An electron in a layer with a Coulomb-like wall potential and an electric field: Temple and Lehmann bounds

In effective atomic units, H = −½ d²/dz² − 1/z − 20z acts in the 1D continuum region 0 < z < 1, with ψ = 0 on both walls. The electric force is 20, towards the right wall. Enclose E, the lowest level.

Bounds, including intermediate ones, are rounded outwards (lower ones down, upper ones up). Gaps and percentages come from the printed numbers.

If E < ρ ≤ E₂, the second level, then (H − E)(H − ρ) ≥ 0. That gives Temple's E ≥ ⟨H⟩ − variance/(ρ − ⟨H⟩) whenever ⟨H⟩ < ρ. The term −20z is at least −20. Removing the wall at z = 1 lowers every level, to the Coulomb level n = 2, so E₂ ≥ −1²/(2·2²) − 20 ≥ −20.13. A share 0.16 of the kinetic energy holds −1/z above its level n = 1, −0.5/0.16. The other 0.84 sees the empty cavity, whose second level exceeds 19.73, so E₂ ≥ 0.84·19.73 − 0.5/0.16 − 20 ≥ −6.552. The tangent 1/z ≤ (3/32)/z² + 8/3 turns the empty cavity's Bessel order 1/2 into 1/4. That function's second positive zero exceeds 5.906, so E₂ ≥ 5.906²/2 − 8/3 − 20 ≥ −5.227. For a higher floor, a polynomial with one node whose local energy Hψ/ψ is proved to exceed 6.8 shows that E₂ does too. Rounding down, take ρ = 6.

Put z = x and write ψ = f(x). On 0 < x < 1,
  Hf = [−x f″ − (2 + 40x²)f]/(2x).
The measure is dx, and f needs f(0) = 0 and f(1) = 0. The first three basis functions are
  f₁ = x − x²,  Hf₁ = x − 20x² + 20x³
  f₂ = x² − x³,  Hf₂ = −1 + 2x + x² − 20x³ + 20x⁴
  f₃ = x³ − x⁴,  Hf₃ = −3x + 5x² + x³ − 20x⁴ + 20x⁵
i, j | ⟨fᵢ, fⱼ⟩ | ⟨fᵢ, Hfⱼ⟩ | ⟨Hfᵢ, Hfⱼ⟩
1, 1 | 1/30 | −1/4 | 15/7
1, 2 | 1/60 | −59/420 | 95/84
2, 2 | 1/105 | −29/420 | 263/315
1, 3 | 1/105 | −3/35 | 947/1260
2, 3 | 1/168 | −7/180 | 397/630
3, 3 | 1/252 | −47/2520 | 4489/6930

Alone, f₁ has ⟨H⟩ = −15/2 ≈ −7.5000 and variance 8.036. Subtracting 8.036/13.5 ≈ 0.5953 gives E ≥ −8.096.
The 2×2 secular equation 7ε² − 436 = 0 has roots −7.8921 and 7.8922 (rounded up), so E ≤ −7.8921. Lehmann's vector, which maximizes the Temple bound, is near
  f = 4f₁ − f₂ = 4x − 5x² + x³,
  Hf = 1 + 2x − 81x² + 100x³ − 20x⁴,
with ⟨H⟩ = −1237/172 ≈ −7.1919 and variance 11.944. Subtracting 11.944/13.192 ≈ 0.9054 gives E ≥ −8.098.
The 3×3 secular equation 6ε³ − 219ε² − 404ε + 13428 = 0 has roots −7.8984, 7.7266 and 36.672 (rounded up), so E ≤ −7.8984. Lehmann's vector is near
  f = 2f₁ + f₂ − f₃ = 2x − x² − 2x³ + x⁴,
  Hf = −1 + 7x − 44x² + 19x³ + 40x⁴ − 20x⁵,
with ⟨H⟩ = −3097/412 ≈ −7.517 and variance 6.564. Subtracting 6.564/13.52 ≈ 0.486 gives E ≥ −8.003.

More polynomials close the gap, which is given relative to Δ = E₂ − E ≈ 14.8:
functions | Ritz upper | Temple with Ritz's vector | Lehmann lower | gap/Δ | seconds
1 | −7.49 | −8.10 | −8.10 | 0.041 | 0.001
2 | −7.89 | −8.50 | −8.09 | 0.014 | 0.002
3 | −7.898 | −8.417 | −7.991 | 0.0063 | 0.003
4 | −7.9410 | −7.9591 | −7.9467 | 3.9e-4 | 0.004
6 | −7.94210 | −7.94311 | −7.94253 | 2.9e-5 | 0.006
8 | −7.94212340 | −7.94212402 | −7.94212362 | 1.5e-8 | 0.01

The lower bound that each floor gives, with three functions:
floor | ρ | Lehmann
free atom | −20.13 | no bound
shared kinetic energy | −6.552 | −11.4248
inverse-square tangent | −5.227 | −9.5568
local energy | 6.8 | −7.9531
At ρ = 6, raising the lower bound from −7.991 to −7.94212362 closes 53% of the 3-function gap.

Local-energy bounds on the same level as the outer wall moves:
outer wall's z | lower | upper
0.7 | −0.454 | −0.453
0.9 | −5.852 | −5.851
1 | −7.943 | −7.942
1.3 | −13.592 | −13.591